The 2pπ level of NeLi¹²⁺ at R = 2 bohr

An electron in ℝ³ has H = −½Δ − 10/r_A − 3/r_B in atomic units, with A and B fixed 2 apart. In ξ = (r_A+r_B)/2 and η = (r_B−r_A)/2, 2pπ has axial angular momentum m = 1, no node in ξ and no node in η. We enclose the 2pπ eigenvalue E.

Bounds are rounded outwards (lower ones down, upper ones up). Gaps and percentages come from the printed numbers, unless stated otherwise.

At R = 0 the level is the 2p state of charge 13, at −169/8. At large R, 2pπ becomes A's n = 2 parabolic state with n₁ = 0, n₂ = 0, at −25/2. The multipole series −25/2 − 3/R + 9/(50R³) estimates −13.9775, without proof.

With E = −(1/2)p², 2r_Ar_B(H−E) splits into
X = −∂(ξ²−1)∂ + 1/(ξ²−1) + p²(ξ²−1) − 26ξ on ξ > 1 and Y = −∂(1−η²)∂ + 1/(1−η²) + p²(1−η²) − 14η on |η| < 1.
Let α be X's lowest eigenvalue, and β Y's lowest. Both grow with p, and they cancel at the p of 2pπ. So any p and λ with α ≥ λ ≥ −β prove E ≥ −(1/2)p², and the reverse inequalities prove the reverse.

For a lower bound take p = 5.3 and λ = −7.8, and put ν = 26/2p = 130/53 and x = 10.6(ξ−1). Expand in Laguerre functions, f = √x e^(−x/2) Σ cₖLₖ⁽¹⁾(x), whose squared norms go as the binomials C(k+1,1). X is the diagonal 21.2(k+1) − ν(ν−1) − 26, plus D†D with D = x d/dx + x/2 − 77/53, minus 5.3/(x+21.2). D†D is a sum of squares that link neighbouring k. The last term is −1/4 plus more squares, since f²x/(x+21.2) is the minimum of (f−d)² + xd²/21.2 over a second series d with coefficients dₖ. Dropping the squares that reach k ≥ 2 can only lower X + 7.8. It leaves a diagonal tail ≥ 41.5 and this form, exact in the proof and rounded here:
−0.8135c₀² + 40.77c₁² + (0.9528c₀ + 2c₁)² + 0.25(c₀ − d₀)² + 0.5(c₁ − d₁)² + 0.02358(d₀ − d₁)².
Gaussian elimination, here and below on the exact form, gives the pivots 0.274 (d₀), 0.116 (c₀), 0.518 (d₁), 13.9 (c₁). Each negative one counts an eigenvalue under λ, and with no negative pivot, α ≥ −7.8.

On series Σ (2l+1)uₗPₗ⁽¹⁾(η) of associated Legendre functions, Y − 7.8 has the form Σ C(l+1,2)[(2l+1)(l²+l−21.8)uₗ² + 14(l+2)(uₗ−uₗ₊₁)² + 28.09(l+2)(l+3)(uₗ−uₗ₊₂)²/(2l+3)]. Dropping the squares that reach l ≥ 9 leaves a tail ≥ 68.2 and this symmetric 8×8 band matrix:
l | diagonal | to l+1 | to l+2 | pivot
1 | 50.02 | −42 | −67.42 | 50.0
2 | 213.8 | −168 | −240.8 | 179
3 | 805.6 | −420 | −561.8 | 432
4 | 2411 | −840 | −1073 | 877
5 | 6040 | −1470 | −1815 | 1697
6 | 13241 | −2352 | −2831 | 4091
7 | 22059 | −3528 | – | 10559
8 | 37082 | – | – | 29277
With no negative pivot, β ≥ 7.8 and E ≥ −(1/2)(5.3)² ≥ −14.05.

For an upper bound keep every square, but set the coefficients with k ≥ 2 or l ≥ 9 to zero, which can only raise α and β. At p = 5.27, λ = −7.8 and ν = 1300/527, X + 7.8 gives
−0.9883c₀² + 40.18c₁² + (0.9668c₀ + 2c₁)² + 2(−0.03321c₁)² + 0.25(c₀ − d₀)² + 0.5(c₁ − d₁)² + 0.02372(d₀ − d₁)² + 0.07116d₁²,
which is about −0.030 at (d₀, c₀, d₁, c₁) = (1, 1, 0, 0), so α < −7.8. Y − 7.8 gives Σ C(l+1,2)[(2l+1)(l²+l−21.8)uₗ² + 14(l+2)(uₗ−uₗ₊₁)² + 27.7729(l+2)(l+3)(uₗ−uₗ₊₂)²/(2l+3)], which is about −405 at (u₁, u₂, u₃, u₄, u₅, u₆, u₇, u₈) = (100, 64, 34, 15, 6, 2, 1, 0). So β < 7.8 and E < −13.88.

Keeping N Laguerre and L Legendre terms, and tuning p, gives these bounds on E. The spreads are the distances between the two bounds on α, and on β, at the true p.
N | L | α spread | β spread | lower | upper | gap/(−E) | time
0 | 0 | – | – | −46.9 | none | – | 7 ms
2 | 2 | 6×10⁻⁶ | 26 | −39.9 | −10.2 | 212% | 10 ms
2 | 4 | 6×10⁻⁶ | 9 | −23.0 | −13.2 | 70% | 10 ms
2 | 6 | 6×10⁻⁶ | 0.8 | −14.47 | −13.94 | 3.8% | 20 ms
2 | 8 | 6×10⁻⁶ | 0.01 | −13.9898 | −13.9810 | 0.063% | 8 ms
2 | 10 | 6×10⁻⁶ | 0.0001 | −13.981680 | −13.981607 | 0.00052% | 20 ms
2 | 12 | 6×10⁻⁶ | 4×10⁻⁷ | −13.9816151 | −13.9816108 | 3.1×10⁻⁵% | 8 ms
3 | 12 | 2×10⁻⁸ | 4×10⁻⁷ | −13.98161163 | −13.98161135 | 2.0×10⁻⁶% | 8 ms
The first row, with no squares, solves 4p + 13/p − 169/p² = 38.25. With long cuts but one whole group of squares omitted, the bound is −30.5 without p²(1−η²) (118% too low), −15.9 without 14(1−η) (14% too low), −14.47 without D†D (3.5% too low) and −13.996 without the differences of the dₖ (0.10% too low). The estimate −13.9775 was 0.029% too high.

Uncertified, the eigenfunctions of X and Y for 2pπ have ⟨ξ⟩ = 1.206, ⟨ξ²⟩ = 1.475, ⟨η⟩ = 0.807 and ⟨η²⟩ = 0.671. So ⟨1/r_A⟩ = (1.206 + 0.807)/(1.475 − 0.671) = 2.50, ⟨1/r_B⟩ = (1.206 − 0.807)/(1.475 − 0.671) = 0.496. Their unrounded values give ⟨−½Δ⟩ = 12.5 and, by the virial theorem, dE/dR = 0.72.

Changing the number of ξ nodes from 0, cuts that reach a gap of 0.01% before rounding give:
level | ξ, η nodes | p | N | L | E
2pπ | 0, 0 | 5.3 | 2 | 9 | [−13.983, −13.981]
3pπ | 1, 0 | 3.7 | 3 | 8 | [−6.7405, −6.7403]
4pπ | 2, 0 | 2.8 | 4 | 7 | [−4.0339, −4.0335]
5pπ | 3, 0 | 2.3 | 5 | 7 | [−2.6997, −2.6995]
6pπ | 4, 0 | 2.0 | 8 | 6 | [−1.9375, −1.9372]
Written as −169/(2(n−δ)²), their midpoints have the quantum defects δ ≈ −0.458, −0.541, −0.577, −0.595 and −0.604.